Hydrogen in a hard sphere with an electric field

In atomic units and without spin, H = ½p² − 1/r + 0.3z in the continuum ball r < 4, with ψ = 0 at its wall. Enclose E, the lowest level with L_z = 1. Levels are counted within that sector.

Bounds are rounded outwards (lower ones and floors down, upper ones up). Gaps come from the printed numbers.

Split off U = 0.3z, which is at least −1.2 in the ball. The rest separates, and local energies bound its first levels:
level | orbital | at least | with U = −1.2
1 | 2p | 0.1435 | −1.0565
2 | 3d | 0.6213 | −0.5787
3 | 4f | 1.1430 | −0.0570
4 | 3p | 1.2615 | 0.0615
5 | 5g | 1.7299 | 0.5299
6 | 4d | 2.0684 | 0.8684

Try f = r(4 − r)Y(1, 1), where Y(ℓ, m) are normalized spherical harmonics with Condon–Shortley signs.
  zY(1, 1) = r[(√5/5)Y(2, 1)], and ⟨r⟩ = 5/2.
With ⟨½p²⟩ = 21/32 and ⟨1/r⟩ = 7/16, E ≤ 0.65625 − 0.4375 ≤ 0.2188, and the variance is 0.2909. Temple's bound E ≥ ⟨H⟩ − variance/(ρ − ⟨H⟩) needs a floor ρ under level 2 but above ⟨H⟩, and −0.5787 is too low.

To raise it, replace U by sU − 1.2(1 − s), so that every level rises with s. A floor ρ for one level then stays valid at larger s. There, each negative root of (H − ρ)v = μ(H − ρ)²v in a basis gives a floor ρ + 1/μ for one of the levels below (Lehmann). With 105 polynomials, and each s chosen beforehand from their Ritz values:
s | floor used | new floors, from level 1 | seconds, given the matrices
0.25 | 0.8684 for level 6 | −0.7687, −0.2852, 0.2406, 0.3583, 0.8291 | 0.005
0.6 | 0.8291 for level 5 | −0.4050, 0.1046, 0.6458, 0.7650 | 0.004
0.65 | 0.7650 for level 4 | −0.3566, 0.1585, 0.7021 | 0.003
1 | 0.7021 for level 3 | −0.0392, 0.5232 | 0.003
With ρ = 0.5232 as the floor for level 2, the single function f gives about 0.21875 − 0.2909/0.3045, so E ≥ −0.74. Three orthogonal functions, each normalized, do better:
function | row of H | row of H² | coefficient
r(4 − r)Y(1, 1) | 0.219, 0.315, 0.346 | 0.3387, 0.9877, 0.3897 | 10
r(4 − r)(r − 5/2)Y(1, 1) | 0.315, 1.481, 0.161 | 0.9877, 4.6139, 0.6373 | −2
r²(4 − r)Y(2, 1) | 0.346, 0.161, 0.750 | 0.3897, 0.6373, 1.4486 | −1
That mixture has ⟨H⟩ ≈ 9.698/105 ≈ 0.092, ⟨H²⟩ ≈ 9.0214/105 ≈ 0.0859 and variance 0.0774, so −0.09 ≤ E ≤ 0.10.

Lehmann's lower bound is Temple's for the best mixture. Here it and Ritz's upper bound use polynomials in r, x, y and z that vanish at the wall, and Δ ≈ 0.562 is the distance to level 2.
degree | functions | Lehmann from 0.5232 | Ritz | gap/Δ | seconds, given the matrices
2 | 1 | −0.74 | 0.22 | 1.7 | 0.003
3 | 3 | −0.09 | 0.02 | 0.20 | 0.002
4 | 6 | −0.042 | −0.030 | 0.021 | 0.003
5 | 10 | −0.03932 | −0.03837 | 0.0017 | 0.003
6 | 15 | −0.039176 | −0.039098 | 1.4e-4 | 0.003
8 | 28 | −0.03914770 | −0.03914722 | 8.5e-7 | 0.003
The first floor, −0.5787, is below E itself.

The best function has ⟨z⟩ ≈ −1.14 (f has 0), and its largest weights are 0.71408 on Y(1, 1), 0.25374 on Y(2, 1), 0.03036 on Y(3, 1), 0.00176 on Y(4, 1) and 5.8e-5 on Y(5, 1) (uncertified).

Scaling the applied field:
factor | steps in s | level 2's floor before | after | lower | upper
0.1 | 1 | 0.5013 | 0.6203 | 0.141576 | 0.141577
0.3 | 1 | 0.2613 | 0.6119 | 0.126072 | 0.126073
0.7 | 3 | −0.2187 | 0.5718 | 0.051087 | 0.051088
1 | 4 | −0.5787 | 0.5232 | −0.039148 | −0.039147
1.3 | 5 | −0.9387 | 0.4601 | −0.153384 | −0.153383